Testing a local energy with a kink for a quartic potential on the line

(a) A particle on the line has H = −d²/dx² + V with V = 4x⁴ (ħ²/2m = 1). E₀ is its lowest energy. It is claimed that ξ = exp(|x|/4 − x²) has Hξ/ξ ≥ C = 8/5 for x ≠ 0, and hence that E₀ ≥ C. Check the argument and its conclusion.
(b) As in (a), with ξ = exp(|x|/2 − 7x²/6) and C = 1777/900.
(c) As in (a), with ξ = exp(3|x|/2 − 39x²/20) and C = 33/20.

Bounds are rounded outwards (lower ones down, upper ones up), and energy variances are rounded up. Gaps and percentages come from the rounded numbers as printed.

(a) The ground state has no node, so work among even states. By symmetry all formulas are written for x > 0.

With W = −ξ′/ξ = 2x − 1/4 and U = V + W′ − W²,
  W′ = 2 and W² = 4x² − x + 1/16
  U = 4x⁴ − 4x² + x + 31/16
  U − 8/5 = 4x⁴ − 4x² + x + 27/80 = x(x − 5/8)²(4x + 5) + (11/16)(x − 61/88)² + 403/56320 ≥ 0
so the premise is right. But W jumps from 1/4 to −1/4 at the origin, which adds −(1/2)δ(x) to U. The argument proves only H + (1/2)δ(x) ≥ 8/5.

Let E₁ be the next level in this sector. The harmonic potential V₀ = 9x² has levels eₙ = 3(4n + 1). Since
  V − V₀ + 41/8 = 4x⁴ − 9x² + 41/8 = 4(x² − 9/8)² + 1/16 ≥ 0
min–max gives E₁ ≥ 15 − 41/8 = 79/8. If E₁ ≥ ρ, then (H − E₀)(H − ρ) ≥ 0, so a state of mean energy η < ρ and variance σ² gives Temple's bounds η − σ²/(ρ − η) ≤ E₀ ≤ η.

For ψ = φ = e^(−5x²/4), (H − 5/2)ψ = (4x⁴ − 25x²/4)φ. Averaging over the normalized φ², ⟨xⁿ⁺²⟩/⟨xⁿ⟩ = (n + 1)/5, so ⟨x²⟩ = 1/5, ⟨x⁴⟩ = 3/25, ⟨x⁶⟩ = 3/25 and ⟨x⁸⟩ = 21/125. Then
  (ψ, (H − 5/2)ψ) = ⟨4x⁴ − 25x²/4⟩ = 12/25 − 5/4 = −77/100
  ‖(H − 5/2)ψ‖² = ⟨16x⁸ − 50x⁶ + 625x⁴/16⟩ = 336/125 − 6 + 75/16 = 2751/2000
so η = 5/2 − 77/100 = 173/100 and σ² = 2751/2000 − (77/100)² = 3913/5000. Thus E₀ ≥ 173/100 − (3913/5000)/(79/8 − 173/100) = 53233/32580 > 1.633. That exceeds C, so the conclusion happens to be true.

So 1.633 ≤ E₀ ≤ 1.730, a gap of 5.8% of the zero-point energy. Numerically (uncertified) E₀ ≈ 1.6832. On the same scale the lower bound misses it by 3.0%, and the upper by 2.8%. C = 1.6 lies below the numerical E₀ by 4.9% of that scale.

(b) With W = −ξ′/ξ = 7x/3 − 1/2 and U = V + W′ − W²,
  W′ = 7/3 and W² = 49x²/9 − 7x/3 + 1/4
  U = 4x⁴ − 49x²/9 + 7x/3 + 25/12
  U − 1777/900 = 4x⁴ − 49x²/9 + 7x/3 + 49/450 = (x − 7/10)²(4x² + 28x/5 + 34/225) + (64/225)(x − 7/20)² ≥ 0
so the premise is right. But W jumps from 1/2 to −1/2 at the origin, which adds −δ(x) to U. The argument proves only H + δ(x) ≥ 1777/900.

The state ψ = e^(−ax²/2) has ⟨xⁿ⁺²⟩/⟨xⁿ⟩ = (n + 1)/(2a), and kinetic energy a/2. So ⟨H⟩ = a/2 + 3/a², which has a minimum near a = 2.29, and a = 2 gives E₀ ≤ 1 + 3/4 = 7/4 = 1.75. That is less than C, so the conclusion is false.

A valid lower bound. For real W(x), integrating ‖ψ′ + Wψ‖² by parts gives H = A†A + U, with A = d/dx + W and U = V + W′ − W² (W(0) = 0 leaves no boundary term). As A†A ≥ 0, E₀ ≥ inf U, and a number lies under U if the difference can be written with no negative term. With W = bx² + ax, U = (4 − b²)x⁴ − 2abx³ − a²x² + 2bx + a, and inf U is largest near a = 1.50 and b = 0.707. For W = 3x²/4 + 3x/2,
  W′ = 3x/2 + 3/2 and W² = 9x⁴/16 + 9x³/4 + 9x²/4
  U = 55x⁴/16 − 9x³/4 − 9x²/4 + 3x/2 + 3/2
  U − 22/15 = 55x⁴/16 − 9x³/4 − 9x²/4 + 3x/2 + 1/30 = x(x − 3/4)²(55x/16 + 93/32) + (45/256)(x − 23/60)² + 461/61440 ≥ 0
so E₀ ≥ 22/15 > 1.466.

So 1.466 ≤ E₀ ≤ 1.750, a gap of 17% of the zero-point energy. Numerically (uncertified) E₀ ≈ 1.6832. On the same scale the lower bound misses it by 13%, and the upper by 4.0%. C ≈ 1.9744 lies above the numerical E₀ by 17% of that scale.

(c) With W = −ξ′/ξ = 39x/10 − 3/2 and U = V + W′ − W²,
  W′ = 39/10 and W² = 1521x²/100 − 117x/10 + 9/4
  U = 4x⁴ − 1521x²/100 + 117x/10 + 33/20
  U − 33/20 = 4x⁴ − 1521x²/100 + 117x/10 = 4x²(x − 1)² + 8x(x − 1921/1600)² + 53759x/320000 ≥ 0
so the premise is right. But W jumps from 3/2 to −3/2 at the origin, which adds −3δ(x) to U. The argument proves only H + 3δ(x) ≥ 33/20.

Let E₁ be the next level in this sector. The harmonic potential V₀ = 9x² has levels eₙ = 3(4n + 1). Since
  V − V₀ + 41/8 = 4x⁴ − 9x² + 41/8 = 4(x² − 9/8)² + 1/16 ≥ 0
min–max gives E₁ ≥ 15 − 41/8 = 79/8. If E₁ ≥ ρ, then (H − E₀)(H − ρ) ≥ 0, so a state of mean energy η < ρ and variance σ² gives Temple's bounds η − σ²/(ρ − η) ≤ E₀ ≤ η.

For ψ = (1 + x²)φ with φ = e^(−7x²/4), (H − 2)ψ = (4x⁶ − 33x⁴/4 + 13x²/4 − 1/2)φ. Averaging over the normalized φ², ⟨xⁿ⁺²⟩/⟨xⁿ⟩ = (n + 1)/7, so ⟨x²⟩ = 1/7, ⟨x⁴⟩ = 3/49, ⟨x⁶⟩ = 15/343, ⟨x⁸⟩ = 15/343, ⟨x¹⁰⟩ = 135/2401 and ⟨x¹²⟩ = 1485/16807. Then
  ‖ψ‖² = ⟨x⁴ + 2x² + 1⟩ = 3/49 + 2/7 + 1 = 66/49
  (ψ, (H − 2)ψ) = ⟨4x⁸ − 17x⁶/4 − 5x⁴ + 11x²/4 − 1/2⟩ = 60/343 − 255/1372 − 15/49 + 11/28 − 1/2 = −291/686
  ‖(H − 2)ψ‖² = ⟨16x¹² − 66x¹⁰ + 1505x⁸/16 − 461x⁶/8 + 301x⁴/16 − 13x²/4 + 1/4⟩ = 23760/16807 − 8910/2401 + 3225/784 − 6915/2744 + 129/112 − 13/28 + 1/4 = 31425/134456
so η = 2 + (−291/686)/(66/49) = 519/308 and σ² = (31425/134456)/(66/49) − (97/308)² < 0.0744. Thus E₀ ≥ 519/308 − 0.0744/(79/8 − 519/308) > 1.6759. That exceeds C, so the conclusion happens to be true.

So 1.6759 ≤ E₀ ≤ 1.6851, a gap of 0.55% of the zero-point energy. Numerically (uncertified) E₀ ≈ 1.68322. On the same scale the lower bound misses it by 0.43%, and the upper by 0.11%. C = 1.65 lies below the numerical E₀ by 2.0% of that scale.